Lowest level of a tromino with free and repulsive walls

A ·
B C

In the union of these 3 unit squares, a particle has the energy ∫|∇ψ|² + ∮αψ², so that ∂ψ/∂n + αψ = 0 on the boundary. Here α = 1 along the bottom of BC; and α = 0 (free, or Neumann) on every other wall. Bound the lowest eigenvalue λ, in the continuum. Then bound the probabilities of some well-occupied squares.

Bounds, including those on probabilities, are rounded outwards (lower ones down, upper ones up). Gaps and the probabilities' ranges come from the printed bounds.

A constant ψ gives λ ≤ (1×2)/3 = 2/3. Along a straight run of squares, the energy per unit probability is at least the lowest level of an interval with the same length and end coefficients.

direction | runs | length | α at the ends | level ≥
along x | A | 1 | 0, 0 | 0
along x | BC | 2 | 0, 0 | 0
along y | AB | 2 | 0, 1 | 0.2899
along y | C | 1 | 0, 1 | 0.7401

No square's two runs are cheaper than A's, so slicing gives λ ≥ 0.2899.

From above, try a piecewise bilinear ψ with these corner values:

20 20  ·
17 15 12
 9  8  8

Summed over A to C, ∫|∇ψ|² = (106 + 352 + 204)/6 = 331/3 and ∫ψ² = (11716 + 5578 + 4260)/36 = 10777/18. The integral of ψ² is 409/3 where α = 1. So λ ≤ 4440/10777 ≤ 0.4120.

Hersch's method gives each shared edge its own number p, and adds p∫ψ² over that edge to the energy on one side and −p∫ψ² on the other, which changes nothing in total. Each square then separates into intervals with these Robin coefficients at their ends (α at walls), and λ is at least the lowest square's level. The table gives each interval's two coefficients and its ground state, with rounded constants and coordinates measured within the square, and adds up the exact levels, each rounded down.

square | x ends: ground state | y ends: ground state | level ≥
A | (0, 0): 1 | (0.442, 0): cos(0.620(1−y)) | 0.3839
B | (0, 0.319): cos(0.536x) | (1, −0.442): sin(0.313y + 0.30) | 0.2877 + 0.0977 = 0.3854
C | (−0.319, 0): cosh(0.597(1−x)) | (1, 0): cos(0.860(1−y)) | −0.3560 + 0.7401 = 0.3841

Hence λ ≥ 0.3839, set by A. Subdividing tightens this. Each row below uses the optimal p on its grid for the lower bound, and Rayleigh–Ritz with piecewise biquadratic functions for the upper one. Graded parts grow as 1:3:5:… from both ends.

parts per side | numbers p | functions | lower | upper | gap/upper | time
1 | 2 | 21 | 0.3843 | 0.3906 | 1.6% | 6 ms
2 equal | 16 | 65 | 0.3867 | 0.3897 | 0.77% | 9 ms
4 graded | 80 | 225 | 0.38839 | 0.38921 | 0.21% | 20 ms
8 graded | 352 | 833 | 0.38890 | 0.38912 | 0.057% | 20 ms
16 graded | 1472 | 3201 | 0.389048 | 0.389104 | 0.014% | 70 ms

Add a potential ±v where the ground state has probability P. As a trial state it gives λ(±v) ≤ λ ± vP, so with λ ≤ 0.389104, Hersch's lower bounds on λ(+v) and λ(−v) confine P.

place | v | λ(+v) ≥ | λ(−v) ≥ | proved range of P | best trial state
A | 0.02 | 0.400162 | 0.377768 | 55.2% to 56.7% | 56.0%
B | 0.05 | 0.401956 | 0.375882 | 25.7% to 26.5% | 26.1%
C | 0.05 | 0.397802 | 0.379855 | 17.3% to 18.5% | 18.0%